A local energy with a node for a cosine potential between two walls

A particle on 0 < θ < π, with ψ = 0 at both ends, has H = −d²/dθ² + V with V = −4 cos θ + cos 2θ (ħ²/2m = 1). E₀ < E₁ < … are its levels. Bound the excited level E₁.

Bounds are rounded outwards (lower ones down, upper ones up). Gaps and percentages come from the rounded numbers as printed.

Writing ψ = f(θ) sin θ turns H into −∇² + V on f, where ∇²f = f″ + 2f′ cot θ, with weight sin²θ, and V gains the constant 1. With c = cos θ ∈ [−1, 1] and the constant 1 included, V = 2c² − 4c.

Let ξ = P exp(−∫W dθ) have one node in 0 < θ < π. States that vanish at ξ's node form a subspace of codimension one, on which Barta's argument works on each side, so E₁ ≥ inf U with U = Hξ/ξ = V + div W − W² + (2WP′ − ∇²P)/P and div W = W′ + 2W cot θ. W is chosen to cancel the pole, and primes mean d/dθ.

Take P = c − 1/2 and W = sin θ. Then
  2WP′ − ∇²P = 2c² + 3c − 2 = (2c + 4)(c − 1/2)
  V + div W − W² = 3c² − c − 1
  U = 3c² + c + 3
  U − 35/12 = 3c² + c + 1/12 = 3(c + 1/6)² ≥ 0
so E₁ ≥ 35/12 > 2.91.

Take P = c − 3/8 and W = (177/220 − 2c/5) sin θ. Then
  2WP′ − ∇²P = −4c³/5 + 177c²/110 + 19c/5 − 177/110 = (−4c²/5 + 72c/55 + 236/55)(c − 3/8)
  V + div W − W² = 4c⁴/25 − 177c³/275 + 8589c²/9680 − 1037c/1100 − 11969/48400
  U = 4c⁴/25 − 177c³/275 + 169c²/1936 + 403c/1100 + 195711/48400
  U − 5561/1408 = (c + 3/8)²[(1 − c)(166/275 − 4c/25) + 41/1210] + (17/3872)(1 − c) ≥ 0
so E₁ ≥ 5561/1408 > 3.94.

Upper bound. The eigenvalues of H on any two-dimensional subspace, its Ritz values, lie above E₀ and E₁ in turn. Take φ = 1 and the orthogonal χ = c. Matrix elements are taken as (g, Hh) = ∫(g′h′ + Vgh). Averaging over the normalized measure, ⟨cⁿ⁺²⟩/⟨cⁿ⟩ = (n + 1)/(n + 4) and odd moments vanish, so ⟨c²⟩ = 1/4 and ⟨c⁴⟩ = 1/8. Then
  (φ, Hφ) = ⟨2c² − 4c⟩ = 1/2
  (φ, Hχ) = ⟨2c³ − 4c²⟩ = −1
  (χ, Hχ) = ⟨2c⁴ − 4c³ − c² + 1⟩ = 1/4 − 1/4 + 1 = 1
  ‖χ‖² = ⟨c²⟩ = 1/4
The Ritz values solve (E − 1/2)(E − 4) = 4, so E₀ ≤ 9/4 − √((7/4)² + 4) = 9/4 − √113/4 < −0.40 and E₁ ≤ 9/4 + √((7/4)² + 4) = 9/4 + √113/4 < 4.91.

So 3.94 ≤ E₁ ≤ 4.91, a gap of 22% of the spacing E₁ − E₀ (4.49). Numerically (uncertified) E₁ ≈ 4.066. On the same scale the lower bounds 2.91 and 3.94 miss it by 26% and 2.8%, and the upper by 19%.